Quantum bond vibrations in a C₂₀H₁₄ skeleton with two six-membered rings and two seven-membered rings

In a Su–Schrieffer–Heeger model without Coulomb terms, 20 π electrons in all, each of spin ½, move on 20 carbon atoms, bonded along 1–2–3–4–5–6–7–8–9–10–11–1, 3–9, 7–16–15–14–13–12–8, 12–20–19–18–17–13. The one-electron matrix h has −t on each of the 23 bonds, and each t is the coordinate of its own untruncated oscillator, with the potential (t − 1)²/κ and the quantum ω. In units of an unstrained bond's hopping, κ = 0.6 and ω = 0.2. Enclose the ground energy E, counted from the free oscillators' zero-point energy.

Bounds are rounded outwards (lower ones down, upper ones up), and both terms of a bond's energy are rounded so as to lower it. The tables' gaps come from the printed numbers.

At t = 1, det(x + h) = x(x − 1)²(x + 1)²(x⁴ − 7x² + 11)(x¹¹ − 14x⁹ + 69x⁷ − 147x⁵ − 4x⁴ + 132x³ + 12x² − 37x − 8). The occupied Hückel levels are −2.479, −2.149, −1.855, −1.543, −1.513, −1.265, −1.000, −1.000, −0.784, 0, which before rounding give −27.179. A Lewis structure that doubles 1–11, 2–3, 4–5, 6–7, 8–12, 9–10, 13–14, 15–16, 17–18, 19–20, at t = 1.6, gives E ≤ −10·2.6 = −26.

At any geometry the electrons' energy is at least −tr|X|, with X = h − μ, and tr|X| ≤ tr(A + XA⁻¹X)/2 for every matrix A > 0. That is quadratic in the t's, so H lies above a set of softened harmonic oscillators. For μ = 0 and a diagonal A, each atom adds −A/2. A bond gains −ct², with c the mean of 1/A on its two atoms, and its ground energy is −c/(1 − κc) + (ω/2)(√(1 − κc) − 1).
A = 2.1, as in McClelland's bound, gives E ≥ −20·1.05 − 23(0.6667 + 0.0155) = −36.6906. Better, take A = 2 on the 14 atoms with two bonds and 2.4 on the six atoms with three bonds:
ten bonds of type 2–2: c = 1/2, 1 − κc = 7/10, energy −0.7143 − 0.0164
eight bonds of type 2–3: c = 11/24, 1 − κc = 29/40, energy −0.6322 − 0.0149
five bonds of type 3–3: c = 5/12, 1 − κc = 3/4, energy −0.5556 − 0.0134
So E ≥ −(14·2 + 6·2.4)/2 − 10·0.7307 − 8·0.6471 − 5·0.569 = −36.5288.

From above, relaxing the bonds to t = 1 + κp, with p the bond order, moves the levels to −3.30, −2.91, −2.53, −2.14, −2.05, −1.70, −1.40, −1.35, −1.11, 0, at an elastic cost of 4.901. From the unrounded levels, that determinant gives E ≤ −32.074, and mixing in states with one phonon and one electron–hole pair gives E ≤ −32.219 (30 ms). The unrounded levels' HOMO–LUMO gap goes from 0.247 to 0.350. The tables give upper minus lower bound relative to the upper bound's gain over Hückel, here 5.040. The choice A = |X|, with μ at the Fermi level, makes the inequality exact at one geometry. At the relaxed one its diagonal is 1.83, 1.78, 2.10, 1.63, 1.83, 1.64, 2.08, 1.90, 2.07, 1.79, 1.82, 2.07, 2.10, 1.63, 1.83, 1.64, 1.78, 1.83, 1.82, 1.79. The first two rows are worked above, and the last bound is a separate certificate with a full matrix A.
A | E ≥ | gap
a number | −36.6906 | 89%
by number of bonds | −36.5288 | 86%
|X| with every t ≈ 1.35 | no bound: the oscillators are unstable | undefined
|X| at the relaxed geometry | no bound: the oscillators are unstable | undefined
optimized (20 ms) | −32.829 | 12%

The optimized A leaves frequencies of 0.50 to 0.86 times ω. Against the determinant it loses 0.755, 16% of that in the potential's minimum and 84% in zero-point energy, while the phonon admixture gains 0.145. Uncertified:
bonds | Hückel p | relaxed t | mean t in the lower bound
1–2, 17–18 | 0.70 | 1.43 | 1.42
1–11, 18–19 | 0.62 | 1.36 | 1.36
2–3, 13–17 | 0.57 | 1.33 | 1.34
3–4, 13–14 | 0.54 | 1.32 | 1.30
3–9, 12–13 | 0.50 | 1.30 | 1.30
4–5, 14–15 | 0.65 | 1.39 | 1.40
5–6, 15–16 | 0.66 | 1.40 | 1.38
6–7, 7–16 | 0.53 | 1.32 | 1.32
7–8 | 0.53 | 1.32 | 1.29
8–9, 8–12 | 0.48 | 1.29 | 1.28
9–10, 12–20 | 0.59 | 1.35 | 1.35
10–11, 19–20 | 0.69 | 1.43 | 1.41

one change | range of relaxed t | E ≥, relaxed A | E ≥, optimized A | E ≤ | gap
ω = 0.03 | as above | unstable | −32.224 | −32.099 | 2.5%
ω = 0.3 | as above | unstable | −33.134 | −32.278 | 17%
ω = 0.5 | as above | unstable | −33.696 | −32.379 | 25%
ω = 1 | as above | unstable | −34.951 | −32.576 | 44%
κ = 0.1 | 1.05 to 1.07 | −28.166 | −28.153 | −28.025 | 15%
κ = 0.2 | 1.10 to 1.14 | −29.152 | −29.107 | −28.869 | 14%
κ = 0.3 | 1.14 to 1.21 | −30.141 | −30.048 | −29.709 | 13%
κ = 1.2 | 1.41 to 2.02 | unstable | −38.307 | −37.260 | 10%
κ = 1.5 | 1.47 to 2.32 | unstable | −41.042 | −39.861 | 9.3%